Ground-state bootstrap of a loop of four Josephson junctions

Superconducting islands 1, 2 and 3 and the ground, 0, are joined by the junctions 1–2, 1–3 (flux phase π), 2–0 and 3–0. A junction of the default area, 1, has capacitance C and Josephson energy 0.5, in units of e²/2C. A further capacitance C joins each of 1–0, 2–0 and 3–0. H = 4nᵀc⁻¹n + V, where c is the capacitance matrix in units of C, nⱼ = −i ∂/∂φⱼ counts Cooper pairs, with no cut-off, and
  V = −0.5 cos φ₂ − 0.5 cos φ₃ + 0.5 cos(φ₁ − φ₃) − 0.5 cos(φ₁ − φ₂).
Bound the ground energy E₀ on both sides.

Bounds, including derived ones, are rounded outwards (lower ones down, upper ones up). Gaps and growth factors come from the printed numbers.

Here c = [3, −1, −1; −1, 3, 0; −1, 0, 3], so the charging energy is (36n₁² + 24n₁n₂ + 24n₁n₃ + 32n₂² + 8n₂n₃ + 32n₃²)/21. The ground state is invariant under (φ₁, φ₂, φ₃) → (−φ₁, −φ₂, −φ₃) and (φ₁, φ₂, φ₃) → (φ₁ + π, φ₃, φ₂). For an angle θ, write i[H, θ] = 2κm with [θ, m] = i, and V′ = i[m, V]. The stationarity of m sin tθ is the recursion 2κt⟨m cos tθ m⟩ = ⟨V′ sin tθ⟩ − ½κt³⟨cos tθ⟩. For instance, at t = 1:
  θ = φ₁ − φ₃: κ = 44/21, m = (6n₁ + 2n₂ − 5n₃)/11, V′ = (2 sin φ₂ − 5 sin φ₃ − 11 sin(φ₁ − φ₃) + 4 sin(φ₁ − φ₂))/22
    ⟨m cos θ m⟩ = (−231 + 105⟨cos φ₁⟩ − 968⟨cos(φ₁ − φ₃)⟩ + 84⟨cos(φ₂ − φ₃)⟩ − 42⟨cos(φ₁ + φ₂ − φ₃)⟩ − 105⟨cos(φ₁ − 2φ₃)⟩ + 42⟨cos(φ₁ − φ₂ − φ₃)⟩ + 231⟨cos(2φ₁ − 2φ₃)⟩ − 84⟨cos(2φ₁ − φ₂ − φ₃)⟩)/3872
  θ = φ₂: κ = 32/21, m = 0.375n₁ + n₂ + 0.125n₃, V′ = 0.5 sin φ₂ + 0.0625 sin φ₃ − 0.125 sin(φ₁ − φ₃) − 0.3125 sin(φ₁ − φ₂)
    ⟨m cos θ m⟩ = (168 + 105⟨cos φ₁⟩ − 512⟨cos φ₂⟩ − 168⟨cos 2φ₂⟩ − 21⟨cos(φ₂ + φ₃)⟩ + 21⟨cos(φ₂ − φ₃)⟩ + 42⟨cos(φ₁ + φ₂ − φ₃)⟩ − 42⟨cos(φ₁ − φ₂ − φ₃)⟩ − 105⟨cos(φ₁ − 2φ₂)⟩)/2048

For a real periodic F, H is the local energy ε = (H exp F)/exp F plus a positive form in the operators ∂ⱼ − ∂ⱼF. Take
  F = 0.23 cos φ₂ + 0.23 cos φ₃ − 0.18 cos(φ₁ − φ₃) + 0.18 cos(φ₁ − φ₂)
  ∂₁F = 0.18 sin(φ₁ − φ₃) − 0.18 sin(φ₁ − φ₂)
  ∂₂F = −0.23 sin φ₂ + 0.18 sin(φ₁ − φ₂)
  ∂₃F = −0.23 sin φ₃ − 0.18 sin(φ₁ − φ₃)
  ε = (−7796 − 7850 cos φ₂ − 7850 cos φ₃ + 6450 cos(φ₁ − φ₃) − 6450 cos(φ₁ − φ₂) + 2116 cos 2φ₂ + 529 cos(φ₂ + φ₃) + 767 cos(φ₂ − φ₃) + 2116 cos 2φ₃ − 828 cos(φ₁ + φ₂ − φ₃) − 2070 cos(φ₁ − 2φ₃) + 828 cos(φ₁ − φ₂ + φ₃) + 2070 cos(φ₁ − 2φ₂) + 1782 cos(2φ₁ − 2φ₃) − 1296 cos(2φ₁ − φ₂ − φ₃) + 1782 cos(2φ₁ − 2φ₂))/52500
A sum of squares proves ε ≥ −0.44, so E₀ ≥ −0.44.

At level L, an operator O combines products of up to L of V's exponentials, and of up to L − 1 with one nⱼ. Every state has ⟨O†O⟩ ≥ 0, and the ground state is stationary and has ⟨O†[H, O]⟩ ≥ 0 too. The least and greatest ⟨H⟩ that they allow bound E₀, by exactly checked semidefinite duals. The gap is from the lower bound to the best trial energy, relative to the energy gained from V, −E₀ ≈ 0.258.

L | operators | lower, from ⟨O†O⟩ alone | lower | upper | gap | seconds
1 | 12 | −0.415 | −0.297 | none | 0.15 | 0.09
2 | 62 | −0.2619 | −0.25871 | 0.897 | 0.0025 | 2

Trial states give E₀ ≤ −0.157 (a product state) and E₀ ≤ −0.25806 (all |nⱼ| ≤ 9). The bootstrap's upper bound can't pass about 0.28, the ground energy with n shifted by (0.5, 0.5, 0.5), whose commutators are the same. With constraints left out at level 2:

restriction | lower | distance from the best trial energy grows by
no exponential multiplies an nⱼ | −0.2644 | ×9.8
only multiples of one term's angle | −0.2614 | ×5.1
⟨O†[H, O]⟩ ≥ 0 only at level 1, stationarity kept | −0.2615 | ×5.3
no new operator uses φ₁ − φ₃ or φ₁ − φ₂ | −0.274 | ×25
no new operator uses φ₂ or φ₃ | −0.276 | ×28

The constraints bound other means too. The last two columns are uncertified.

mean of | certified at level 2, with ⟨H⟩ ≤ the trial energy | an optimum of ⟨O†O⟩ ≥ 0 at level 1 | product state
cos(φ₁ − φ₂) | [0.196, 0.207] | 0.30 | 0 within 10⁻⁴
cos φ₂ | [0.269, 0.284] | 0.37 | 0.30
n₁² | [0.0426, 0.0473] | 0.055 | 0 within 10⁻⁴
n₁n₂ | [−0.0236, −0.0211] | −0.027 | 0 within 10⁻⁴
n₃² | [0.0618, 0.0662] | 0.075 | 0.047

O = −sin φ₂ + sin φ₃ − 0.4 sin(φ₁ − φ₃) − 0.4 sin(φ₁ − φ₂) has zero mean, ⟨O[H, O]⟩ ≤ 1.847 and ⟨O²⟩ ≥ 1.253, so E₁ − E₀ ≤ 1.475 (diagonalization gives 1.263). With a flux phase of 0 on junction 1–3 instead, level 2 and a trial state put E₀ in [−0.2996, −0.2974], lower by at least 0.0386. With a flux phase of π/2 on junction 1–3 instead, level 2 and a trial state put E₀ in [−0.2794, −0.2782], lower by at least 0.0194. Second-order perturbation theory gives −0.2834, which is provably too low.